Is there a gap in a qutrit chain with the moves 01 ↔ 10 and 11 ↔ 20?

Each site of an infinite chain has the states |0⟩, |1⟩, |2⟩, and H = Σhᵢ, where hᵢ acts on 2 consecutive sites as P₁ + P₂ + P₃, with orthogonal projectors on
P₁: 2|01⟩ + |10⟩
P₂: 3|11⟩ + 2|20⟩
P₃: |22⟩
Bound Δ, the infimum of the positive spectrum over all finite defects and domain walls between zero-energy states.

All bounds are rounded outwards (lower ones down, upper ones up). The percentage width comes from the printed bounds, as does the percentage after “at least”, which is rounded down.

The moves conserve the count N(1) + 2N(2). Up to period 3, the repeating patterns on which no term acts are 0 and 12.

Upper bounds. H maps a finite defect in such patterns only to other shapes and positions of it, and any positive level among these is at least Δ (z is the Bloch phase per step, tried at ±1). A search of hundreds of defects for low levels gave these examples:
- …000 1 000… only hops, in steps of 1. On it 5H = 5 + 2z + 2z⁻¹. At z = −1 this is 1/5.
- …000 211 1212…, …000 220 1212…, …000 2120 2121… and …000 2210 2121… form a closed class, which stays in place. On it 65H = [[90,30,30,0], [30,137,0,26], [30,0,20,0], [0,26,0,78]]. Here the lowest level is at most 0.1220, a root of 845x³ − 3380x² + 3352x − 360.
- …1212 0 1212… belongs to a closed class of 9 shapes, which stays in place. Here the lowest level is at most 0.03144.

On 3 sites, h₁+h₂ splits the strings on which it acts into connected classes:
001 010 100: [[4,2,0], [2,5,2], [0,2,1]]/5, eigenvalues 0, 3/5, 7/5
011 020 101 110 200: [[97,30,26,0,0], [30,20,0,0,0], [26,0,65,26,0], [0,0,26,58,30], [0,0,0,30,20]]/65, characteristic polynomial x(4225x⁴ − 16900x³ + 21749x² − 9698x + 948), eigenvalues 0, 0.134, 0.680, 1.32, 1.87
012 102 (and 1 more with this spectrum): [[4,2], [2,1]]/5, eigenvalues 0, 1
022 (and 2 more with this spectrum): 1
111 120 201 210: [[90,30,30,0], [30,20,0,0], [30,0,72,26], [0,0,26,13]]/65, characteristic polynomial x(x − 1)(845x² − 1690x + 232), eigenvalues 0, (65 − √3065)/65, 1, (65 + √3065)/65
211 220: [[9,6], [6,17]]/13, characteristic polynomial 13x² − 26x + 9, eigenvalues (13 − 2√13)/13, (13 + 2√13)/13
222: 2

Lower bounds. Let εₘ be the least nonzero level of m consecutive terms with open ends. Terms more than 1 apart commute, so their products are ≥ 0, and ‖h‖ ≤ 1. Squaring the block and adding its translates, as Knabe did, then gives Δ ≥ (mεₘ − 1)/(m − 1), which no length below makes positive. More flexibly, a semidefinite program makes Σᵢⱼhᵢhⱼ/(m − |i − j|) − γΣhᵢ/m + Y⊗1 − 1⊗Y ≥ 0 on the block, where Y acts on the excited states of m − 1 terms, within each class of strings that they connect. Over all translates Y cancels and only distant products are missing, so H² ≥ γH and Δ ≥ γ.
m | largest matrix | εₘ ≥ | in the class of | unknowns in Y | γ | seconds
2 | 5 | 0.1339 | 011 | 3 | fails (≈ −0.71) | 0.01
3 | 12 | 0.0228 | 1111 | 28 | fails (≈ −0.14) | 0.03
4 | 30 | 0.0228 | 11112 | 211 | 0.00654 | 0.2
5 | 76 | 0.0228 | 111121 | 1467 | 0.0271 | 2
6 | 196 | 0.0228 | 1111212 | – | not run | 0.2

What mattered at m = 5. Each version of that inequality is limited by a worst block state (uncertified), whose products at distance 0, 1, … add up to about the best γ, in units of its energy. With Y = 0 it has 18, 49, 29, 4, ≈0% of its energy on successive terms, whereas Y forces equal shares.
version | % of its energy in the leading parts of h | products by distance | γ
Y = 0 | P₂: 51, P₁: 48, P₃: 1 | 1.000, −1.327, 0.153, 0.002, ≈0 | none
no products beyond distance 1 | P₂: 54, P₁: 46, the rest: <1 | 1.000, −1.219 | none
full | P₂: 52, P₁: 48, the rest: <1 | 1.0000, −1.1150, 0.1355, 0.0061, 0.0006 | 0.0271

So 0.0271 ≤ Δ ≤ 0.03144, a width of 14% of the upper bound. The level ε₆ ≤ 0.0229, with 21, 57, 22, ≈0, ≈0, ≈0% of its energy on successive terms, lies at least 15% below Δ: the ends put it inside the bulk gap.